Linear He₃⁵⁺ along a magnetic field of 2.4e10 T

Nuclei of charges 2, 2 and 2 are fixed on the z axis at −0.07, 0 and 0.07, at distances r₁, r₂ and r₃ from the electron. In atomic units the nonrelativistic electron has H = ½(p + A)² − 50000 − 2/r₁ − 2/r₂ − 2/r₃, with A = 50000(−y, x, 0), so B = 100000, and the lowest Landau level is at 0. In the 3D continuum, enclose E, the lowest level with L_z = 0.

Bounds, including those on constants and percentages, are rounded outwards (lower ones down, upper ones up), as are the least and greatest depths. Gaps and percentages come from the printed numbers.

A share 0.027 of p²/2 holds the united charge's level n = 1 at −18/0.027, and lowers the Landau level by 50000(1 − √0.973) ≈ 680, so E ≥ −1347.

The Landau level n costs 100000n. Let Vₙ(z) be the attraction's element between levels 0 and n. A unit charge at the origin has V₀ = √50000·g, with ζ = √50000·|z| and g = √π exp(ζ²) erfc ζ. That peaks at √(50000π) ≤ 397, where (Vₙ/V₀)² = 1/4, 9/64 and 25/256 for n = 1, 2, 3, and falls as 1/|z| − 0.00001/|z|³. On n ≥ 1, a computed matrix norm gives 1/r ≤ 1.61n√B, so the attraction uses at most 6·1.61/√100000 ≤ 0.031 of those levels' cost. Completing the square on them puts E between the lowest levels of the 1D wells V₀ (of all the nuclei) and
  W = V₀ + Y/0.969,  Y = Σ Vₙχₙ over all n ≥ 1.
Freezing z gives χₙ = Vₙ/(100000n), and Schur's test allows the smoothed χₙ = (100000n + ½p_z²)⁻¹Vₙ. The table's Y is summed from unrounded Vₙ.
z | axial attraction | V₀ | V₁ | V₂ | frozen Y | smoothed Y
0 | ∞ | 850 | 396 | 300 | 2.8 | 1.4
0.035 | 133 | 132 | 0.907 | 0.020 | 8.2e-6 | 8.7e-6
0.07 | ∞ | 835 | 396 | 300 | 2.8 | 1.4
0.071 | 2040 | 669 | 245 | 160 | 0.81 | 0.63
0.072 | 1040 | 552 | 157 | 85 | 0.30 | 0.30
0.074 | 541 | 404 | 72.3 | 28 | 0.057 | 0.078
0.078 | 289 | 261 | 21.2 | 4.7 | 0.0046 | 0.0073
0.09 | 135 | 132 | 2.21 | 0.14 | 4.9e-5 | 5.9e-5
0.15 | 47.4 | 47.4 | 0.0465 | 1.9e-4 | 2.2e-8 | 2.2e-8

The nodes of u″ = −q²u, q² = 2(depth + ε), count the levels below ε. Take ε = −273 with the frozen W's greatest depth in each step, and ε = −134 with V₀'s least. Start from u′(0) = 0, by symmetry, and carry q and u′/u unrounded.
z | greatest | q | final u′/u | least | q | final u′/u
0 to 0.003 | 853 | 34.1 | −3.49 | 483 | 26.4 | −2.10
0.003 to 0.007 | 484 | 20.5 | −5.26 | 304 | 18.4 | −3.49
0.007 to 0.014 | 305 | 8.00 | −5.92 | 195 | 11.0 | −4.45
0.014 to 0.03 | 197 | 12.3i | −3.89 | 135 | 1.41 | −4.83
0.03 to 0.06 | 233 | 8.94i | −1.74 | 132 | 2.00i | −5.51
0.06 to 0.065 | 361 | 13.3 | −2.65 | 232 | 14.0 | −6.67
0.065 to 0.069 | 672 | 28.2 | −5.91 | 360 | 21.3 | −8.72
0.069 to 0.072 | 839 | 33.6 | −9.49 | 551 | 28.9 | −11.5
0.072 to 0.079 | 553 | 23.7 | −14.4 | 239 | 14.5 | −14.2
0.079 to 0.09 | 241 | 8.00i | −16.3 | 132 | 2.00i | −16.7
Beyond 0.09 the depths 133 and 0 add a node if u′/u < −16.7 and −16.4. With 0 and 1 nodes in z > 0, −273 ≤ E ≤ −134.

With fine steps, and χ₁ to χ_N smoothed and used in the trial f(z)(|0⟩ + Σχₙ|n⟩):
N | lower | upper | gap/binding | seconds
0 | −187.776 | −187.689 | 0.046% | 0.8
1 | −187.764 | −187.727 | 0.020% | 0.8
3 | −187.760 | −187.738 | 0.012% | 0.8
10 | −187.759 | −187.742 | 0.0091% | 0.7
40 | −187.759 | −187.742 | 0.0091% | 0.8
Relative gaps use the electron's binding energy at the best upper bound, 187.742, or about 5110 eV. The adiabatic approximation, which keeps V₀ alone, has its level between −187.702 and −187.689. So the fine steps account for a gap of at most 0.0070%, and that approximation misses between 0.021% and 0.038% of the binding. The binding energy is overstated 7.2 times by the shared kinetic energy.

The adiabatic state has ⟨V₀⟩ ≈ 223 and √⟨z²⟩ ≈ 0.0634 (uncertified), and rms distance from the axis √(2/100000) ≈ 0.00447.

At spacing R the nuclei repel with 10/R:
R | E from | to | total from | to
0.0175 | −311.58 | −311.55 | 259.84 | 259.88
0.035 | −254.97 | −254.94 | 30.74 | 30.78
0.0525 | −215.63 | −215.60 | −25.16 | −25.12
0.07 | −187.76 | −187.74 | −44.91 | −44.88
0.105 | −151.57 | −151.55 | −56.34 | −56.31
0.14 | −129.46 | −129.44 | −58.04 | −58.01
0.28 | −92.06 | −92.04 | −56.35 | −56.32
So among equal spacings the total has a local minimum between R = 0.105 and 0.28. A lone He⁺ with L_z = 0 has its lowest level between −70.40 and −70.38, below every total here.